Levels of the one-dimensional well (1 + |x| + (1/3)x²)e^(−|x|), from integrals of the potential

On the whole line, H = −d²/dx² − g v(x), with v = (1 + |x| + (1/3)x²)e^(−|x|). Write its levels as −κ², with κ₁ > κ₂ > …. Bound κ₁ for g = 0.03, 0.12, 0.27, 0.5, 1 and 2.5, using only integrals of v and its derivatives. Relative errors are in brackets.

Bounds are rounded outwards (lower ones down, upper ones up). Percentages come from the printed numbers.

The Faddeev–Zakharov trace identities say that Σκ = I₁ + m₀, Σκ³ = I₃ − 3m₂, Σκ⁵ = I₅ + 5m₄ and Σκ⁷ = I₇ − 7m₆. The I are the Korteweg–de Vries integrals below, and mₙ = −∫₀^∞ kⁿ ln|t(k)| dk/π, where t is the transmission amplitude. Since |t| ≤ 1, the mₙ are moments of a positive measure, and dropping them gives bounds that alternate in direction.

Here, for x > 0, v′ = −x(1 + x)e^(−x)/3 and v″ = (−1 − x + x²)e^(−x)/3. Over the whole line, and enclosed in interval arithmetic,
∫v = 16/3 ≈ 5.333333
∫v² = 7/2 = 3.5
∫v³ = 18160/6561 ≈ 2.767871
∫v⁴ = 21689/9216 ≈ 2.353407
∫v′² = 7/18 ≈ 0.38888889
∫vv′² = 1472/6561 ≈ 0.224356043
∫v″² = 1/6 ≈ 0.16666667

I₁ = (1/4)∫gv ≈ 1.333333g
I₃ = (3/16)∫g²v² ≈ 0.6562500g²
I₅ = (5/32)∫(g³v³ − g²v′²/2) ≈ 0.4324798g³ − 0.03038194g²
I₇ = (35/256)∫(g⁴v⁴ − 2g³vv′² + g²v″²/5) ≈ 0.3217549g⁴ − 0.06134736g³ + 0.004557292g²

For g ≤ 0.27 there is exactly one level: I₁ > 0 requires one, a wall at x = 0 removes at most one, and a validated node count finds none on either side of it. So κ₁ lies above I₁ and I₅^(1/5) (if I₅ > 0), and below I₃^(1/3) and I₇^(1/7). Cauchy–Schwarz does better: m₂² ≤ m₀m₄ raises the lower bound, and m₄² ≤ m₂m₆ lowers the upper one. Errors are measured from the middle of the node count's interval.
- g = 0.03: the four integrals are about 0.0400000, 0.000590625, −0.0000156668 and 2.70581×10⁻⁶. So κ₁ is above 0.0400 (41%), and below 0.0840 (24%) and 0.1602 (137%). Cauchy–Schwarz leaves 0.0480 (29%) to 0.0785 (16%), and node counting gives 0.06761 < κ₁ < 0.06762.
- g = 0.12: the four integrals are about 0.160000, 0.00945000, 0.000309825 and 0.0000263359. So κ₁ is above 0.160 (22%) and 0.1987 (3.3%), and below 0.2115 (2.9%) and 0.222 (8.0%). Cauchy–Schwarz leaves 0.2014 (2.0%) to 0.2077 (1.1%), and node counting gives 0.20550 < κ₁ < 0.20551.
- g = 0.27: the four integrals are about 0.360000, 0.0478406, 0.00629766 and 0.000834664. So κ₁ is above 0.3600 (0.83%) and 0.362940 (0.015%), and below 0.363022 (0.0072%) and 0.36326 (0.073%). Cauchy–Schwarz leaves 0.362942 (0.015%) to 0.3630052 (0.0026%), and node counting gives 0.3629958 < κ₁ < 0.3629960.

With any number of levels, κ₁³ ≤ I₃, κ₁⁷ ≤ I₇ and κ₁² ≥ I₅/I₃. If κ₁³ has to exceed I₃/2, then κ₁⁵ + (I₃ − κ₁³)^(5/3) ≥ I₅ is stronger.
- g = 0.5: the four integrals are about 0.666667, 0.164063, 0.0464645 and 0.0135806. So κ₁ is below 0.5475 (1.2%) and 0.541096 (0.012%), and above 0.5321 (1.7%) and 0.54083 (0.038%). As I₁ exceeds the best upper bound, there are at least two levels. Node counting gives 0.5410334 < κ₁ < 0.5410335, and numerically κ ≈ 0.5410 and 0.1710, whose cubes make up 99.6% of I₃.
- g = 1: the four integrals are about 1.33333, 0.656250, 0.402098 and 0.264965. So κ₁ is below 0.870 (5.4%) and 0.8272 (0.21%), and above 0.782 (5.3%) and 0.82514 (0.035%). As I₁ exceeds the best upper bound, there are at least two levels. Node counting gives 0.825432 < κ₁ < 0.825433, and numerically κ ≈ 0.8254, 0.4524 and 0.09110, whose cubes make up 99.9% of I₃.
- g = 2.5: the four integrals are about 3.33333, 4.10156, 6.56761 and 11.6385. So κ₁ is below 1.61 (15%) and 1.420 (1.6%), and above 1.26 (9.9%). As I₁ exceeds twice the best upper bound, there are at least three levels. Node counting gives 1.3980 < κ₁ < 1.3981, and numerically κ ≈ 1.3981, 1.0196, 0.65686 and 0.29284, whose cubes make up all but at most 0.01% of I₃.